A one-dimensional cluster A₂B₂ with contact forces

The real line holds two bosons A of mass 4 and two bosons B of mass 1. H = Σpᵢ²/2mᵢ + Σgᵢⱼδ(xᵢ − xⱼ) over six pairs (ħ = 1), where g(AA) = −2, g(AB) = −4 and g(BB) = −1. Is A₂B₂ stable, and where is the bottom E of its spectrum?

Decimal bounds, including those on the margin of stability, are rounded outwards (lower ones down, upper ones up). Percentages come from the printed bounds.

A pair of reduced mass μ has the cusp exp(−κ|x|), with κ = −μg: κ(AA) = 2 × 2 = 4, κ(AB) = 4 × 4/5 = 16/5 and κ(BB) = 1 × 1/2 = 1/2. So A₂ is bound at −½ × 4 × 2 = −4, AB is bound at −½ × 16/5 × 4 = −32/5 and B₂ is bound at −½ × 1/2 × 1 = −1/4.

Hall–Post: the internal kinetic energy is the sum of the pairs' relative ones with weights (mᵢ + mⱼ)/10, and each weight divides that pair's energy. That gives E ≥ −4/(4/5) − 4 × (32/5)/(1/2) − (1/4)/(1/5) = −1149/20 = −57.4500.

Barta: E is at least the least Hψ/ψ of any positive ψ. The product ψ of the six cusps cancels every δ, and decays in each gap at the rate a = Σκ of the pairs spanning it. With vᵢ = −∂ᵢ ln ψ/mᵢ, the four orderings up to reflection have
ordering | a | v | Hψ/ψ = −Σ½mv² | probability, rounded to sum to 1
AABB | 52/5, 64/5, 69/10 | −13/5, −3/5, 59/10, 69/10 | −338/25 − 18/25 − 3481/200 − 4761/200 = −1109/20 | 0.2899
ABAB | 52/5, 109/10, 69/10 | −13/5, −1/2, 1, 69/10 | −338/25 − 1/8 − 2 − 4761/200 = −789/20 | 0.3405
ABBA | 52/5, 109/10, 52/5 | −13/5, −1/2, 1/2, 13/5 | −338/25 − 1/8 − 1/8 − 338/25 = −2729/100 | 0.1130
BAAB | 69/10, 109/10, 69/10 | −69/10, −1, 1, 69/10 | −4761/200 − 2 − 2 − 4761/200 = −5161/100 | 0.2566
The least value, in AABB, proves E ≥ −1109/20 = −55.4500. The probabilities go as 1/Πa, halved for ABBA and BAAB with no separate mirror image, and averaging with their unrounded values gives E ≤ −45.8360.

The v need not be a gradient. Squaring ∂ᵢ + mᵢvᵢ proves E ≥ −max Σ½mv² whenever the separation speeds of two neighbours, before and after their exchange, add up to at least −2g: 4 for AA, 8 for AB and 2 for BB. The optimum rounds to this, with v reversed and negated in mirror images.
ordering | v | Σ½mv²
AABB | −2.46, −0.46, 5.32, 6.32 | 46.6488
ABAB | −3.1, −0.63, 1.59, 6.68 | 46.78585
ABBA | −3.41, −0.5, 0.5, 3.41 | 46.7624
BAAB | −6.53, −1, 1, 6.53 | 46.6409
In AABB, for instance, AA has 2 × 2 = 4, AB has 5.78 + 2.22 = 8 with ABAB and BB has 2 × 1 = 2. Hence E ≥ −46.78585.

For an upper bound, let the rate in a gap depend freely on the two groups that it separates: a = 11.2 for A–AB₂, 6.6 for B–A₂B, 12.1 for A₂–B₂ and 11.7 for AB–AB.
ordering | probability, rounded to sum to 1 | v | Σ½mv² | contacts Σga
AABB | 0.3109 | −2.8, −0.225, 5.5, 6.6 | 52.69 | −22.4 − 48.4 − 6.6 = −77.4
ABAB | 0.3215 | −2.8, −0.5, 1.275, 6.6 | 40.84 | −44.8 − 46.8 − 26.4 = −118
ABBA | 0.0948 | −2.8, −0.5, 0.5, 2.8 | 31.61 | −44.8 − 11.7 − 44.8 = −101.3
BAAB | 0.2728 | −6.6, −1.275, 1.275, 6.6 | 50.06 | −26.4 − 23.4 − 26.4 = −76.2
The unrounded entries give E ≤ −46.2277, and sums of 3, 8 and 24 such functions, with identical particles told apart and then symmetrized, give −46.2727, −46.3763 and −46.3912 (1.1 s).

Against E ≤ −46.3912, relative gaps are 24% for Hall–Post, 20% for Barta and 0.66% for the unrounded v, whose bound is −46.6963 (10 ms). Uncertified, the optimum's multipliers (and the trial state) give probability 0.337 (0.320) to AABB, 0.302 (0.319) to ABAB and 0.286 (0.275) to BAAB, the trial state's three likeliest orderings, while ⟨δ⟩ is 6.33 (6.55) for AA, 4.85 (4.78) for AB and 3.18 (3.16) for BB.

The same bound on the fragments gives thresholds of at least −23.2854 for B + A₂B, at least −14.7354 for A + AB₂, −64/5 for AB + AB and −17/4 for A₂ + B₂. So A₂B₂ is stable, by at least 23.1058, or about 50% of |E|.